The lowest ²D level of Ar¹⁵⁺, by projecting the repulsion

Ar¹⁵⁺ has three electrons around a clamped point nucleus of charge Z = 18. In the continuum, H = Σᵢ(pᵢ²/2 − 18/rᵢ) + Σᵢ<ⱼ 1/rᵢⱼ hartree. The sector ²D has spin 1/2, L = 2 and even parity, with multiplets at E₁ ≤ E₂ ≤ …. Enclose E₁.

Bounds and ranges are rounded outwards (lower ends down, upper ends up), with the blocks' levels rounded down. The shares kept and each step's gap come from the printed numbers.

Without repulsion the orbitals lie at −162/n², and ²D begins with 1s²3d at −342; 1s²4d at −334.125. So E₁ ≥ −342. As Z → ∞ the lowest level becomes 1s²3d. The hydrogenic Slater integrals of 1s²3d, in units of Z, are F⁰ = 5/8 for 1s²; F⁰ = 1819/16384, G² = 81/65536 for 1s3d.

For a projector P on pair functions, Cauchy–Schwarz gives 1/r₁₂ ≥ P(P r₁₂ P)⁻¹P (Bazley). With a single function this replaces ⟨1/r₁₂⟩ by 1/⟨r₁₂⟩. At Z = 18 the three pairs of 1s²3d ²D are:
pair | number | ⟨1/r₁₂⟩ | ⟨r₁₂⟩ | share kept
1s² ¹S | 1 | F⁰ = 11.25 | 0.1215 | 73%
1s3d ³D | 3/2 | F⁰ − G²/5 = 1.994 | 0.5896 | 85%
1s3d ¹D | 1/2 | F⁰ + G²/5 = 2.003 | 0.5894 | 85%
Summed over pairs, that keeps 11.6 of a repulsion of 15.2.

Let P cover all pairs from 1s, 3d, so that an electron outside this set feels no repulsion. Lower all omitted orbitals of each l to the first of them, written for instance ≥4d (Fox). This comparison Hamiltonian splits into blocks. The inner block, with all three in the set, has four states, starting at −330.379. The others have infinitely degenerate levels. Here are the lowest few, one for each symmetry of the core, which is named by its largest component:
1s² ¹S + ≥4d: −315.772 − 162/16 ≥ −325.897
1s + ≥2p, ≥2p: −162.000 − 162/4 − 162/4 ≥ −243.000
No such block undercuts −330.379, so E₁ ≥ −330.379.

Next we add hydrogenic shells or compact orbitals r^(l+j) exp(−36r), j = 0, 1, …, whose one-electron levels are also replaced by lower bounds. Compact (1,1) means one s and one p in all. At each step E₁ lies above the lesser of the two block columns, and below full CI in the same orbitals, all verified in interval arithmetic. Gaps are relative to 14.882, the best CI energy's rise above −342, and times leave out the integrals and the other moves.
step | added | states | inner block's lowest level | lowest other block | CI | gap | seconds | other moves tried, and their gaps
1 | 1s, 3d | 4 | −330.379 | ¹S + ≥4d at −325.897 | −326.757 | 24% | 0.05 | –
2 | compact (1,1) | 13 | −328.333 | ¹S + ≥4d at −323.849 | −326.824 | 10% | 0.03 | 4d: 22%
3 | compact (2,2,1) | 80 | −327.894 | ¹S + ≥4d at −323.422 | −326.892 | 6.7% | 0.03 | 4d: 8.3%
4 | 4d | 148 | −327.765 | ¹S + ≥5d at −319.777 | −327.044 | 4.8% | 0.05 | compact (3,3,2,1): 5.5%; 4f: 6.7%
5 | compact (3,3,2,1) | 500 | −327.613 | ¹S + ≥5d at −319.656 | −327.066 | 3.7% | 0.1 | 5d: 4.4%; 4f: 4.8%
6 | compact (5,4,3,2) | 1336 | −327.513 | ¹S + ≥5d at −319.596 | −327.075 | 2.9% | 0.2 | 5d: 3.3%; 4f: 3.6%
7 | compact (7,6,5,4,3) | 6528 | −327.373 | ¹S + ≥5d at −319.532 | −327.092 | 1.9% | 0.8 | 5d: 2.6%; 4f: 2.9%
8 | 5d | 7554 | −327.350 | ¹S + ≥6d at −317.552 | −327.109 | 1.6% | 1.0 | 4f: 1.9%
9 | 6d | 8694 | −327.341 | ¹S + ≥7d at −316.359 | −327.115 | 1.5% | 1.2 | 4f: 1.6%
10 | 7d | 9958 | −327.336 | ¹S + ≥8d at −315.584 | −327.118 | 1.5% | 1.1 | 4f: 1.5%
Thus −327.336 ≤ E₁ ≤ −327.118, from step 10.

These diagnostics are uncertified, and use unrounded values. The last CI state's repulsion of 14.5 comes mainly from the pair symmetries below. The fourth column is the share that the projection misses in each step's own CI state. The last is how far the lowest inner level, whichever state that then is, falls if this symmetry's repulsion is dropped.
symmetry | pairs | repulsion | missed at steps 1–10 | fall
¹S | 1.00 | 10.9 | 27%, 6.6%, 3.3%, 3.3%, 2.4%, 1.9%, 1.3%, 1.3%, 1.3%, 1.3% | 10.9
³D | 1.50 | 2.68 | 15%, 15%, 14%, 7.1%, 5.6%, 4.0%, 1.7%, 1.3%, 1.2%, 1.1% | 2.74
¹D | 0.50 | 0.896 | 15%, 15%, 14%, 7.3%, 5.6%, 4.0%, 1.7%, 1.3%, 1.2%, 1.1% | 0.892
In all 0.18 is missed, 79% of it in ¹S pairs, against a last gap of 0.218. Traces aside, the CI state (in brackets, the inner block's) has 2.000 (2.000) s and 1.000 (1.000) d electrons, and in unscreened orbitals it includes 97.5% (97.7%) 1s²3d and 2.0% (1.7%) 1s²4d.

The ²D continuum starts at the lowest ¹S level of Ar¹⁶⁺, which a separate calculation puts in [−312.91, −312.90]. So E₁ is bound by 14.20 to 14.44 hartree (386.4 to 393.0 eV). With the inner block's next level in place of its lowest, the lower bound on E₂ first clears −327.118 at step 1, with −325.897, and reaches −321.115 at step 10, which proves E₂ − E₁ ≥ 6.003.

Beyond first order, Δ = E₁ + (19/18)Z² − 0.84680Z lies in [−0.579, −0.360]. Projection and CI at other charges give:
Si¹¹⁺, Z = 14 (1s, 3d–7d + 25 compact): E₁ in [−195.562, −195.396], Δ in [−0.529, −0.362]
Fe²³⁺, Z = 26 (1s, 3d–7d + 25 compact): E₁ in [−692.216, −691.896], Δ in [−0.678, −0.357]